Lower bounds from smaller clusters, for charges (+2, +2, −1, −1, −2) of masses (∞, 10, 2, 1, 1)

Five point charges move in continuous three-dimensional space, with H = Σ pᵢ²/2mᵢ + Σᵢ<ⱼ qᵢqⱼ/rᵢⱼ and ħ = 1. Particles 1 to 5 have charges +2, +2, −1, −1, −2 and masses ∞, 10, 2, 1, 1. E is the bottom of the spectrum. Labels such as 13 name groups of particles. Bound E by splitting H.

Bounds are rounded outwards (lower ones down, upper ones up). Gaps, and percentages of them, come from the printed numbers.

If H is split into pieces, E is at least the sum of their ground energies. An attraction −g/r with kinetic energy νk²/2, where the momentum k is conjugate to the separation, has the ground energy −g²/(2ν). An isolated pair has ν = 1/mᵢ + 1/mⱼ:
attracting pairs | g | ν | energy alone
13 | 2 | 0.5 | −4
14 | 2 | 1 | −2
15 | 4 | 1 | −8
23 | 2 | 0.6 | −10/3
24 | 2 | 1.1 | −20/11
25 | 4 | 1.1 | −80/11

Drop the repulsions (12, 34, 35, 45) and divide each particle's kinetic energy equally among its attractions. Rounded down, the pairs get ν₁₃ = 0.25; ν₁₄ = ν₁₅ = 0.5; ν₂₃ = 0.2833; ν₂₄ = ν₂₅ = 8/15, so E ≥ −½[4/0.25 + 4/0.5 + 16/0.5 + 4/0.2833 + 4/(8/15) + 16/(8/15)] ≥ −53.810. Better, particle 2 gives 0.33 to 23 and 0.67 to 25; 3 gives 0.53 to 13 and 0.47 to 23; 4 gives 0.5 to 14 and 0.5 to 24; 5 gives 0.53 to 15 and 0.47 to 25. Then ν₁₃ = 0.265; ν₁₄ = ν₂₄ = 0.5; ν₁₅ = 0.53; ν₂₃ = 0.268; ν₂₅ = 0.537, and E ≥ −½[4/0.265 + 2 × 4/0.5 + 16/0.53 + 4/0.268 + 16/0.537] ≥ −53.002.

Any combination Σcₙpₙ with cⱼ − cᵢ = 1 (and c₁ = 0) is conjugate to the separation of i and j. A semidefinite program picks
k₁₃ = 0.145p₂ + p₃ + 0.053p₄ + 0.063p₅, ν₁₃ = 0.312
k₁₄ = 0.045p₂ + 0.018p₃ + p₄ + 0.02p₅, ν₁₄ = 0.541
k₁₅ = 0.176p₂ + 0.063p₃ + 0.06p₄ + p₅, ν₁₅ = 0.627
k₂₃ = −0.269p₂ + 0.731p₃ − 0.07p₄ − 0.097p₅, ν₂₃ = 0.338
k₂₄ = −0.102p₂ − 0.029p₃ + 0.898p₄ − 0.037p₅, ν₂₄ = 0.558
k₂₅ = −0.254p₂ − 0.073p₃ − 0.067p₄ + 0.746p₅, ν₂₅ = 0.658
To three decimals, Σνk² is 0.1p₂² + 0.499p₃² + 0.999p₄² + 0.999p₅² + 0.001p₄·p₅, and twice the kinetic energy is 0.1p₂² + 0.5p₃² + p₄² + p₅². Unrounded, the latter minus the former is positive semidefinite. So E ≥ −½[4/0.312 + 4/0.541 + 16/0.627 + 4/0.338 + 4/0.558 + 16/0.658] ≥ −44.526.

A triple can also keep part of a repulsion. Each takes a positive part of the kinetic form, which fixes its three ν (rounded here, with their shares of the isolated values; the rest of each is spent in triples that lack that pair). Its energy is at least inf (hφ)/φ for its Hamiltonian h and any φ > 0 (Barta). Here log φ is a polynomial of 255 terms in compactified distances, and Bernstein expansions verify the infimum. With optimized shares:
134: potential −0.34/r₁₃ − 0.52/r₁₄ + 0.48/r₃₄, with ν₁₃ = 0.06496 (13%), ν₁₄ = 0.14934 (15%), ν₃₄ = 0.13959 (9.3%). Its pair 14 alone would have −0.9053, and the triple is above −0.9138.
135: potential −0.94/r₁₃ − 0.92/r₁₅ + 1/r₃₅, with ν₁₃ = 0.1724 (34%), ν₁₅ = 0.1660 (17%), ν₃₅ = 0.2133 (14%). Its pair 13 alone would have −2.563, and the triple is above −2.5907.
145: potential −1.1/r₁₄ − 0.72/r₁₅ + 0.98/r₄₅, with ν₁₄ = 0.3149 (31%), ν₁₅ = 0.1399 (14%), ν₄₅ = 0.3413 (17%). Its pair 14 alone would have −1.921, and the triple is above −1.9369.
234: potential −0.36/r₂₃ − 0.54/r₂₄ + 0.52/r₃₄, with ν₂₃ = 0.07384 (12%), ν₂₄ = 0.16314 (15%), ν₃₄ = 0.05389 (3.6%). Its pair 24 alone would have −0.8937, and the triple is above −0.9022.
235: potential −0.86/r₂₃ − 0.84/r₂₅ + 1/r₃₅, with ν₂₃ = 0.1712 (29%), ν₂₅ = 0.1634 (15%), ν₃₅ = 0.0111 (0.74%). Its pair 25 alone would have −2.159, and the triple is above −2.1747.
245: potential −1.08/r₂₄ − 0.72/r₂₅ + 1.02/r₄₅, with ν₂₄ = 0.3195 (29%), ν₂₅ = 0.1449 (13%), ν₄₅ = 0.1456 (7.3%). Its pair 24 alone would have −1.825, and the triple is above −1.8422.
123: potential −0.72/r₁₃ − 0.78/r₂₃ + 0.92/r₁₂, with ν₁₃ = 0.1710 (34%), ν₂₃ = 0.2006 (33%), ν₁₂ = 0.0012 (1.2%). Its pair 23 alone would have −1.516, and the triple is above −1.5343.
124: potential −0.38/r₁₄ − 0.38/r₂₄ + 0.2/r₁₂, with ν₁₄ = 0.2136 (21%), ν₂₄ = 0.2170 (20%), ν₁₂ < 0.0001. Its pair 14 alone would have −0.3380, and the triple is above −0.6245.
125: potential −2.36/r₁₅ − 2.44/r₂₅ + 2.88/r₁₂, with ν₁₅ = 0.5784 (58%), ν₂₅ = 0.6119 (56%), ν₁₂ = 0.0005 (0.50%). Its pair 25 alone would have −4.865, and the triple is above −4.9865.
So E ≥ −0.9138 − 2.5907 − 1.9369 − 0.9022 − 2.1747 − 1.8422 − 1.5343 − 0.6245 − 4.9865 ≥ −17.506.

From above, 300 correlated Gaussians give E ≤ −13.042, in ball arithmetic. Relative to that energy:
pieces | E ≥ | gap | seconds
pairs, equal shares | −53.810 | 313% | –
pairs, tuned shares | −53.002 | 306% | –
pairs, mixed momenta | −44.526 | 241% | 0.04
triples | −17.506 | 34% | 220
Thus −17.506 ≤ E ≤ −13.042, from the row for triples. Triples close 86% of the gap that pairs leave.

The rest is uncertified. The triples' own trial energies add up to −17.316, so up to about 4.3% of their gap comes from bounding them, and the rest from the splitting. With the repulsions dropped, the best triples would give about −42.5. In the Gaussian state the repulsion is 7.84 (12), 1.14 (34), 3.86 (35) and 2.30 (45), or 48% of the pairs' gap of 31.484. Each triple's mean in that state exceeds its bound. The last column is the loss, relative to |E|, of the best splitting without that triple and its copies.
triple | mean | excess, over all copies | loss without it
134 | −0.6679 | 0.2459 | 1.8%
135 | −1.8259 | 0.7648 | 7.7%
145 | −1.4024 | 0.5345 | 6.0%
234 | −0.5648 | 0.3374 | 2.0%
235 | −1.2305 | 0.9442 | 7.0%
245 | −1.2378 | 0.6044 | 6.3%
123 | −1.2368 | 0.2975 | 13%
124 | −0.3900 | 0.2345 | 1.2%
125 | −4.4866 | 0.4999 | 67%

The relaxations' optimal ⟨1/r⟩, beside the Gaussian state's:
pairs | coupling | pairs' optimum | triples' optimum | Gaussians
12 | +4 | dropped | 1.5 | 1.96
13 | −2 | 6.41 | 3.1 | 3.03
14 | −2 | 3.70 | 2.0 | 1.35
15 | −4 | 6.38 | 3.0 | 3.23
23 | −2 | 5.92 | 2.8 | 2.54
24 | −2 | 3.58 | 2.0 | 1.32
25 | −4 | 6.08 | 2.9 | 2.97
34 | +1 | dropped | 0.55 | 1.14
35 | +2 | dropped | 0.51 | 1.93
45 | +2 | dropped | 0.53 | 1.15